Moment hierarchy for the spin-1/2 anisotropic XY model on an eight-coordinated trigonal net, J = (0.4, 1), η = 0.5

Spins 1/2 with Pauli matrices X, Y, Z sit on an infinite eight-coordinated trigonal net. Its 3D cell has three sites (A1 to A3), and A2(0,−1,1) is A2 shifted by (0,−1,1) cells. Each cell's twelve bonds form two symmetry classes:
class 1, J₁ = 0.4: A1–A2, A1–A2(0,−1,1), A1–A3, A1–A3(1,−1,0), A2–A3, A2–A3(1,0,−1) (making sheets)
class 2, J₂ = 1: A1–A1(1,0,0), A1–A1(0,0,1), A2–A2(1,0,0), A2–A2(0,1,0), A3–A3(0,1,0), A3–A3(0,0,1) (making sheets)
H = Σ J (XᵢXⱼ + η YᵢYⱼ) counts each bond once, with η = 0.5. Bound the ground-state energy per site, e.

Bounds and proved ranges are rounded outwards (lower ends down, upper ends up). Gaps and percentages come from the printed numbers.

Let x₁, x₂ be the means of ⟨XX⟩ over each class and y₁, y₂ those of ⟨YY⟩ over each class. Then e = 0.8 x₁ + 2x₂ + 0.4 y₁ + y₂. Squares give a first bound. Products are symmetrized, so that anticommuting strings cancel, and a string outside H is bounded by ±1.
Call A1 site 0 and A2, A3, A2(0,−1,1), A3(1,−1,0), A1(1,0,0), A1(−1,0,0), A1(0,0,1), A1(0,0,−1) sites 1 to 8, with T₁ = X₀X₁+X₀X₂+X₀X₃+X₀X₄, T₂ = X₀X₅+X₀X₆+X₀X₇+X₀X₈, T₃ = Y₀Y₁+Y₀Y₂+Y₀Y₃+Y₀Y₄ and T₄ = Y₀Y₅+Y₀Y₆+Y₀Y₇+Y₀Y₈. For V = 5.99 + 0.35 T₁ + T₂ + 0.19 T₃ + 0.5 T₄,
  0 ≤ V² = 35.8801 + 4.193 T₁ + 11.98 T₂ + 2.2762 T₃ + 5.99 T₄ + 0.1225 T₁² + 0.7 T₁T₂ + 0.133 T₁T₃ + 0.35 T₁T₄ + T₂² + 0.38 T₂T₃ + T₂T₄ + 0.0361 T₃² + 0.19 T₃T₄ + 0.25 T₄².
On average T₁ = 4x₁, T₂ = 4x₂, T₃ = 4y₁, T₄ = 4y₂, T₁² ≤ 12 + 4x₁, T₁T₂ ≤ 16, T₁T₃ ≤ 4, T₁T₄ = 0, T₂² ≤ 16, T₂T₃ = 0, T₂T₄ ≤ 4, T₃² ≤ 12 + 4y₁, T₃T₄ ≤ 16 and T₄² ≤ 16, so 17.262 x₁ + 47.92 x₂ + 9.2492 y₁ + 23.96 y₂ ≥ −76.5553.
Multiplying by 0.04174 gives e ≥ −3.19542 + R, with the remainder R = 0.07949 x₁ − 0.00019 x₂ + 0.01394 y₁ − 0.0001 y₂ (rounded away from zero). Since x₁ ≥ −1, x₂ ≤ 1, y₁ ≥ −1 and y₂ ≤ 1, R ≥ −0.09372. So e ≥ −3.2892.

Any state bounds e from above. These repeat a unit along the given cell vectors, perhaps with commuting or disjoint gates on top, so that interval arithmetic can evaluate them on the infinite lattice.
optimized unit | repeated by | e ≤
six unentangled spins | (1,−1,0) (0,1,1) (0,1,−1) | −2.2666
six spins with 24 commuting gates exp(−iθSᶻSᶻ), one a bond, in local axes | (1,−1,0) (0,1,1) (0,1,−1) | −2.3074
one 16-site and one 8-site cluster | (2,0,0) (0,2,0) (0,0,2) | −2.2856
one 16-site and one 8-site cluster joined by six 4-site gates | (2,0,0) (0,2,0) (0,0,2) | −2.3033

The matrix ⟨P†Q⟩ over any list of operators is positive semidefinite in every state. A ground state averaged over symmetries keeps its energy, so entries can be equated under translations and 12 point operations, and many vanish or coincide by spin symmetries and time reversal. Optimizing over the remaining entries, or moments, is a semidefinite program, whose dual certificate is verified in interval arithmetic. The list is centred on A1, with 1 included, and reach is the sum of an operator's sites' distances from the centre, in bonds. For example, with A1, A2, A1(1,0,0), A3 as sites 0 to 3, the matrix's real part includes
P \ Q | X₀ | X₁ | X₂ | iZ₀Y₂ | iZ₀Y₃
X₀ | 1 | x₁ | x₂ | y₂ | y₁
X₁ | x₁ | 1 | ⟨X₁X₂⟩ | 0 | 0
X₂ | x₂ | ⟨X₁X₂⟩ | 1 | −⟨Z₀Z₂⟩ | 0
iZ₀Y₂ | y₂ | 0 | −⟨Z₀Z₂⟩ | 1 | ⟨Y₂Y₃⟩
iZ₀Y₃ | y₁ | 0 | 0 | ⟨Y₂Y₃⟩ | 1

rung | operators added (how many) | moments | e ≥ | relative gap to −2.3074 | uncertified x₁, x₂, y₁, y₂ | seconds
1 | X, Y, Z to reach 1 (27); H's own bond strings to reach 1 (16) | 30 | −2.7154 | 18% | −0.46, −0.89, −0.28, −0.46 | <0.1
2 | X, Y, Z to reach 2 (135); H's own bond strings to reach 3 (124) | 967 | −2.5997 | 13% | −0.33, −0.86, −0.26, −0.51 | 0.6
3 | other Pauli strings on bonds to reach 2 (70) | 1227 | −2.3382 | 1.3% | −0.33, −0.95, −0.05, −0.15 | 0.8
4 | X, Y, Z to reach 3 (399) | 1581 | −2.3284 | 0.91% | −0.33, −0.96, −0.03, −0.12 | 2

Starting from rung 3's −2.3382, each group of operators is either dropped or extended by one shell, and the extensions' gains were used to choose rung 4:
operators | e ≥ if dropped | next reach (how many) | moments | e ≥ if extended
X, Y, Z | −2.3883 | 3 (399) | 1581 | −2.3284
H's own bond strings | −2.4504 | 4 (184) | 1648 | −2.3382
other Pauli strings on bonds | −2.5997 | not run | – | –
Dropping other Pauli strings on bonds costs most, 0.2615 or 849% of that rung's gap. Of the extensions that were run, that of X, Y, Z gains most, 0.0098 or 32% of that rung's gap.

Rung 4 raises the −3.2892 worked out above to −2.3284, with a separate certificate that isn't printed. So −2.3284 ≤ e ≤ −2.3074, which is 0.0408 to 0.0618 below the unentangled state's −2.2666. Minimizing and maximizing a mean under rung 3 and e ≤ −2.3074 bounds it too.
symmetry-averaged mean | rung 4, uncertified | best trial state | proved range
x₁ | −0.333 | −0.329 | −0.334 to −0.293
x₂ | −0.964 | −0.982 | −0.995 to −0.865
y₁ | −0.035 | −0.021 | not run
y₂ | −0.121 | −0.072 | −0.277 to −0.042
XX on A1–A2(0,−1,0) (2 steps) | 0.333 | not run | 0.287 to 0.370
XX on A1–A2(1,−1,0) (2 steps) | −0.333 | not run | −0.377 to −0.264
XX on A1–A1(0,1,0) (3 steps) | −0.754 | not run | ≤ −0.187
XX on A1–A2(−1,−1,0) (3 steps) | −0.333 | not run | not run

At other values of η, rung 3 and a state with commuting gates, its repeating unit and angles chosen afresh for each row, give these bounds, beside the rung's uncertified means:
η | e ≥ | e ≤ | relative gap | x₁ | x₂ | y₁ | y₂ | XX on A1–A2(0,−1,0)
−0.1 | −2.2692 | −2.2683 | 0.040% | −0.33 | −1.00 | 0.01 | 0.02 | 0.33
0.1 | −2.2692 | −2.2683 | 0.040% | −0.33 | −1.00 | −0.01 | −0.02 | 0.33
0.3 | −2.2901 | −2.2814 | 0.38% | −0.33 | −0.99 | −0.02 | −0.07 | 0.33
0.7 | −2.4334 | −2.3454 | 3.8% | −0.33 | −0.86 | −0.11 | −0.29 | 0.33
0.9 | −2.6124 | −2.4195 | 8.0% | −0.30 | −0.68 | −0.20 | −0.48 | 0.30
1.3 | −3.2298 | −3.0697 | 5.2% | −0.14 | −0.36 | −0.32 | −0.80 | 0.13